The best shape of cluster for the extended Hubbard model on the kagome lattice at n = 1

Spin-½ electrons move on an infinite two-dimensional lattice with sites A, B and C in each cell. Each cell's bonds, with the far end's cell offset in brackets, are A–B, A–C, B–C, B–A(1,0), C–A(0,1), B–C(1,−1). Each site has four bonds.

  H = Σ_bonds [−t T_ij + V q_i q_j] + Σ_sites (U/2) q_i²,

with T_ij = Σ_σ (c†_iσ c_jσ + h.c.) and q_i = n_i − 1. Here t = 1, V = 2 and U = 4. There is n = 1 electron per site, and e is the ground-state energy per site.

Which of these clusters of six sites gives the highest lower bound on e? Sites are named by position, so B10 is site B of cell (1,0).
  (a) A00 B00 A01 B01 A10 C10
  (b) A01 B01 B10 C10 A11 C11
  (c) A00 B00 C00 A01 B01 C10
  (d) A00 B00 C00 A01 B01 A10
  (e) B00 C00 A01 B01 A10 C10
  (f) A00 B00 C00 A01 B01 C01
  (g) A01 B01 C01 A02 C10 A11

Bounds are rounded outwards (lower ones down, upper ones up), and a tiny safety margin can shift even round values. Gaps come from the printed numbers.

Averaging a ground state over the lattice's symmetries keeps its energy and gives equivalent terms equal means. All sites are equivalent. So if a cluster operator h has the same total coefficient, for each type of term, as one cell of H − μ Σ q_i, then 3e = ⟨h⟩, which is at least the lowest level λ of h over all sectors of particle number and Sᶻ. Each bound has its own best μ, and a cluster's means refer to a mixture of the lowest states of h with the right density. A cell has six bonds, so with the sites numbered as listed, equal weights are:
cluster | bonds | shape | weight of a bond | of a site
(a) | 12 25 34 46 56 | path | 6/5 | 1/2
(b) | 12 24 25 34 45 56 | triangle, three dangling sites | 1 | 1/2
(c) | 12 13 23 34 45 56 | triangle, three dangling sites | 1 | 1/2
(d) | 12 13 23 26 34 45 | triangle, three dangling sites | 1 | 1/2
(e) | 12 15 23 34 46 56 | 6-ring | 1 | 1/2
(f) | 12 13 23 34 45 46 56 | two triangles | 6/7 | 1/2
(g) | 12 13 23 25 26 34 56 | two triangles, one dangling site | 6/7 | 1/2

Upper bounds come from trial states. Uncorrelated sites, filled at random so as to minimize just the on-site terms, have energy 0. A Hartree–Fock state with no appreciable local spins and about equal densities on all sites gives e ≤ −1.1021. Separate strips holding 8/9 of the bonds, in matrix-product states of bond dimension 120, give e ≤ −1.0804. A gap is the distance from a lower bound to −1.1021, relative to the energy 1.1021 gained over the uncorrelated sites.

Each bound is at its best μ. N lists the particle numbers in one optimal mixture, with uncertified probabilities.
cluster | equal weights | optimized weights | gap | N | seconds
(a) | −3.2080 | −3.0130 | 173% | 6 | 0.4
(b) | −2.4681 | −1.8169 | 65% | 6 | 0.3
(c) | −2.4559 | −1.8377 | 67% | 5 (0.240), 6 (0.577), 7 (0.119), 8 (0.062), others (0.002) | 1
(d) | −2.4307 | −1.8235 | 65% | 5 (0.03), 6 (0.94), 7 (0.03) | 2
(e) | −3.0122 | −3.0122 | 173% | 6 | 0.2
(f) | −1.9111 | −1.7458 | 58% | 6 | 0.5
(g) | −2.0071 | −1.6278 | 48% | 5 (0.243), 6 (0.514), 7 (0.243) | 0.8

Cluster (g) is best after optimization, while with equal weights (f) is best. Here a cluster with more bonds always gives the better optimized bound. Reweighting helps (b) most, by 0.6512.

The weights of (a), at μ = 0, round to
  h = −1.08(T_12 + T_34)/2 − 2.98(T_25 + T_46)/2 − 1.94 T_56 + 1.01(q_1² + q_3²)/2 + 1.77(q_2² + q_4²)/2 + 3.22(q_5² + q_6²)/2 + 1.61(q_1 q_2 + q_3 q_4)/2 + 6.1(q_2 q_5 + q_4 q_6)/2 + 4.29 q_5 q_6.
With 0, 1, 2, … electrons the lowest levels are about 18.00, 6.77, −1.09, −4.95, −7.74, −8.77, −9.039, −8.77, −7.74, −4.95, −1.09, 6.77, 18.00. The proved minimum gives e ≥ −9.0390/3 = −3.0130.

The weights of (f), at μ = 0.73, round to
  h = −1.17(T_12 + T_56)/2 − 3.36(T_13 + T_23 + T_45 + T_46)/4 − 1.47 T_34 + 2.14(q_1² + q_2² + q_5² + q_6²)/4 + 3.86(q_3² + q_4²)/2 + 2.14(q_1 q_2 + q_5 q_6)/2 + 9.33(q_1 q_3 + q_2 q_3 + q_4 q_5 + q_4 q_6)/4 + 0.53 q_3 q_4 − 1.51(q_1 + q_2 + q_5 + q_6)/4 − 0.68(q_3 + q_4)/2.
The levels are about 20.19, 10.93, 3.26, −1.05, −4.59, −5.15, −5.242, −4.95, −4.56, −2.62, 0.44, 7.30, 15.81. The proved minimum gives e ≥ −5.2421/3 ≥ −1.7474. A separate certificate, not shown, has less rounded coefficients, and its own minimum over all particle numbers gives −1.7458.

For (g), at μ = 0.32, h is the sum over rows of the coefficient times the average of the operators.
operators | equal share | mean at equal shares (uncertified) | optimized coefficient, rounded
T_ij, total −6:
  T_12 | 1/7 | 1.49 | −1.42
  T_13 | 1/7 | 0.75 | −0.2
  T_23 | 1/7 | 0.61 | −1.44
  T_25, T_26 | 2/7 | 0.74 | −2.71
  T_34 | 1/7 | 1.65 | −0.11
  T_56 | 1/7 | 1.72 | −0.12
q_i², total 6:
  q_1² | 1/6 | 0.44 | 0.61
  q_2² | 1/6 | 0.52 | 3.35
  q_3² | 1/6 | 0.53 | 0.74
  q_4² | 1/6 | 0.53 | 0.01
  q_5², q_6² | 1/3 | 0.48 | 1.29
q_i q_j, total 12:
  q_1 q_2 | 1/7 | −0.28 | 2.28
  q_1 q_3 | 1/7 | −0.13 | 1.39
  q_2 q_3 | 1/7 | −0.08 | 2.38
  q_2 q_5, q_2 q_6 | 2/7 | −0.08 | 4.64
  q_3 q_4 | 1/7 | −0.42 | 0.02
  q_5 q_6 | 1/7 | −0.33 | 1.29
q_i, total −0.96:
  q_1 | 1/6 | 0.14 | −0.11
  q_2 | 1/6 | −0.07 | −0.49
  q_3 | 1/6 | −0.18 | −0.17
  q_4 | 1/6 | 0.39 | 0.02
  q_5, q_6 | 1/3 | −0.14 | −0.21
The levels are about 18.96, 4.99, −3.33, −4.22, −4.857, −4.883, −4.886, −4.884, −4.76, −4.07, −3.45, 4.02, 17.04. The proved minimum gives e ≥ −4.8859/3 ≥ −1.6287. A separate certificate with less rounded coefficients gives −1.6278. Equal weights let ⟨T_56⟩ exceed ⟨T_23⟩ by 1.11, and the optimum brings both to about 0.97.

The gap 0.5257 of (g) splits among the terms of H by the difference of their uncertified means:
term | coefficient per site | mean in the bound | in the best trial state | part of the gap
T_ij | −2 | 0.9668 | 0.8643 | 0.205
q_i² | 2 | 0.4647 | 0.5000 | 0.071
q_i q_j | 4 | −0.1559 | −0.0934 | 0.250

Two shapes can share H, each adding its own λ. Pairing (g) with (a), (b), (c), (d), (e) or (f) gains nothing at this precision.

Result: −1.6278 ≤ e ≤ −1.1021, a gap of 48%. The lower bound comes from the separate certificate for cluster (g).

With U and V set to zero, the optimized bounds become (a) −2.6667, (b) −2.0001, (c) −2.0001, (d) −2.0001, (e) −2.6667, (f) −1.9562 and (g) −2.0001, so now (f) is best.